The mixture A₂₀B in a one-dimensional trap, with contact forces

20 bosons A of mass 1 and one particle B of mass 1 move in ℝ, each with p²/2m + ½mx² (ħ = ω = 1). A pair at distance r has V = 0.05δ(r) for AA and V = −0.2δ(r) for AB. E is the ground-state energy.

Bounds, including those on the pairs' levels, are rounded outwards (lower ones down, upper ones up). The gap and percentages come from the printed numbers.

The total mass is 20 + 1 = 21. Post's identity makes H − 1/2 a sum of pair terms ½wp² + ½kr² + V, with k = mm′/21 and w = (m + m′)²/(21mm′). For gδ(r) the lowest level is η√(wk), where 2Γ(¾ − η/2)/Γ(¼ − η/2) = −γ and γ = g/(w³k)^¼.
pair | number | k | w | √(wk) | γ | η | level ≥
AA | 190 | 1/21 | 4/21 | 0.09524 | 0.3712 | 0.6818 | 0.0649
AB | 20 | 1/21 | 4/21 | 0.09524 | −1.4849 | −1.0088 | −0.0961
So E ≥ 0.5 + 190 × 0.0649 − 20 × 0.0961 = 10.9090.

The internal kinetic energy of A₂₀ can be reshared, since any normalized mix of pᵢ − P/N, pⱼ − P′/N′ and two species' relative momentum is conjugate to r, with P and P′ their total momenta. A share s from N bosons of total mass M gives like pairs w = 4s/M, and n unlike pairs √w = Σ√(s(N − 1)²/Mn) + √((M + M′)²/21MM′n). A gives 0.78 (was 20/21) to AA and 0.22 (was 1/21) to AB (7 ms to optimize).
pair | w, rounded down | √(wk) | γ | η | level ≥
AA | 0.78 × 1/5 ≥ 0.15600 | 0.08619 | 0.4312 | 0.7065 | 0.0608
AB | [√(0.22 × 361/400) + √(21/400)]² ≥ 0.45524 | 0.1472 | −0.7725 | −0.0941 | −0.0139
Now E ≥ 0.5 + 190 × 0.0608 − 20 × 0.0139 = 11.7740.

From above take exp(−½Σar²), with a = 0.04 for AA and 0.085 for AB. A pair has ⟨r²⟩ = (1/2)R and ⟨δ⟩ = 1/√(πR), where R is its resistance in a network of conductances a. Modes within A have stiffness 20 × 0.04 + 1 × 0.085 = 0.885. Energies are rounded up.
pair | R | (1/4)a(1/m + 1/m′) | (1/4)kR | ⟨V⟩ | all such pairs
AA | 2/0.885 ≈ 2.260 | 0.02000 | 0.02691 | 0.01877 | 12.47920
AB | (19/20)/0.885 + 1/1.700 ≈ 1.6617 | 0.04250 | 0.01979 | −0.08753 | −0.50480
With the centre of mass, E ≤ 12.4744.

So 11.7740 ≤ E ≤ 12.4744. The gap 0.7004 is 13% of the trial state's Σ|⟨V⟩| = 5.32, and resharing closed 55% of Post's. Gaussians of the unrounded widths overshoot the reshared levels by totals of 0.4061 for AA and 0.2930 for AB, leaving 0.0013 for the trial state's extra kinetic energy and rounding. Repulsion wins, as E is above the free 10.5.

Changing only AB gives:
V for AB | A's share to AB | Post | reshared | upper
0.2δ(r) | 0.07 | 14.737 | 14.750 | 15.495
−0.1δ(r) | 0.13 | 12.707 | 12.866 | 13.324
−0.4δ(r) | 0.41 | 4.483 | 9.324 | 10.644